Bound states of a waveguide dead end with one lead

· · · A · ·
· · B C D ·
· · · E · ·
· · F G H I
J K L · · ·
↓ · · · · ·

The lettered columns are 3, 3, 3, 1, 2 and 3 wide, and the rows, from the top, 3, 3, 2, 2 and 3 high. The arrow continues its row or column to infinity. With hard walls, bound the eigenvalues λₙ of −∇² below the continuum.

Bounds are rounded outwards (lower ones down, upper ones up). Gaps and binding energies come from the printed numbers.

The lead is 3 wide, so the continuum's edge is π²/9 = 1.096623. Hersch's method gives each shared border its own number p, and adds p∫ψ² over that border to the energy on one side and −p∫ψ² on the other, which changes nothing in total. Each piece then separates into intervals with these Robin coefficients at their ends (∞ at walls), and λ₁ is at least the lowest piece's level. The table gives each interval's two coefficients and its ground state, with rounded constants and coordinates measured within the piece, and adds up the exact levels, each rounded down.

piece | x ends: ground state | y ends: ground state | level ≥
A | (∞, ∞): sin(πx) | (−2.9, ∞): sinh(2.90(3−y)) | 9.869 − 8.410 = 1.459
B | (∞, −0.5): sinh(0.429x) | (∞, ∞): sin(πy/3) | −0.185 + 1.096 = 0.911
C | (0.5, 0.6): cos(1.00x − 0.46) | (−0.4, 2.9): sinh(0.312(3−y) + 0.11) | 1.004 − 0.098 = 0.906
D | (−0.6, ∞): sinh(0.395(2−x)) | (∞, ∞): sin(πy/3) | −0.157 + 1.096 = 0.939
E | (∞, ∞): sin(πx) | (−2.9, 0.4): cosh(2.90(2−y) + 0.14) | 9.869 − 8.411 = 1.458
F | (∞, 1): sin(0.819x) | (−0.3, ∞): sin(0.526(2−y)) | 0.670 + 0.277 = 0.947
G | (−1, 1.2): sinh(0.970(1−x) + 1.1) | (∞, 2.9): sin(1.35y) | −0.941 + 1.829 = 0.888
H | (−1.2, 1.2): exp(−1.2x) | (∞, ∞): sin(πy/2) | −1.440 + 2.467 = 1.027
I | (−1.2, ∞): sinh(1.20(3−x)) | (∞, ∞): sin(πy/2) | −1.436 + 2.467 = 1.031
J | (∞, 0.2): sin(0.627x) | (0.44, ∞): sin(0.709(3−y)) | 0.392 + 0.502 = 0.894
K | (−0.2, −0.3): cosh(0.440x − 0.49) | (∞, ∞): sin(πy/3) | −0.194 + 1.096 = 0.902
L | (0.3, ∞): sin(0.665(3−x)) | (∞, 0.3): sin(0.665y) | 0.442 + 0.442 = 0.884

The lead at J, with p = −0.44, has π²/9 − 0.44² ≥ 0.903. So λ₁ ≥ 0.884.

Cutting off a lead 1.5 widths down with a Robin wall of coefficient κ leaves a tail that costs at least its threshold minus κ². So λₙ is at least the smaller of that and the cut region's n-th level, which finite elements bound by Lehmann–Goerisch. The same functions, with tails that decay at the rate κ, give upper bounds. Binding is the edge minus the upper bound.

n | κ | lower | upper | binding/edge | gap/binding
1 | 0.3174 | 0.995804 | 0.995845 | 9.19% | 0.041%
2 | 0.006885 | 1.096539 | 1.096574 | 0.0045% | 71%

Neumann cuts at the arrows' tails leave level 3 at or above 1.294, so exactly two levels lie below the edge. The maps give the trial probabilities in percent (uncertified), with the sign of ψ, or ± where both signs matter.

n = 1, with 16% in the lead:
 ·  ·  · <1  ·  ·
 ·  · <1 <1 <1  ·
 ·  ·  · <1  ·  ·
 ·  ·  4 <1 <1 <1
32 28 20  ·  ·  ·

n = 2, with 88% in the lead:
 ·  ·  · <1  ·  ·
 ·  · <1 <1 <1  ·
 ·  ·  · <1  ·  ·
 ·  · +2 <1 <1 <1
−2 +1 +7  ·  ·  ·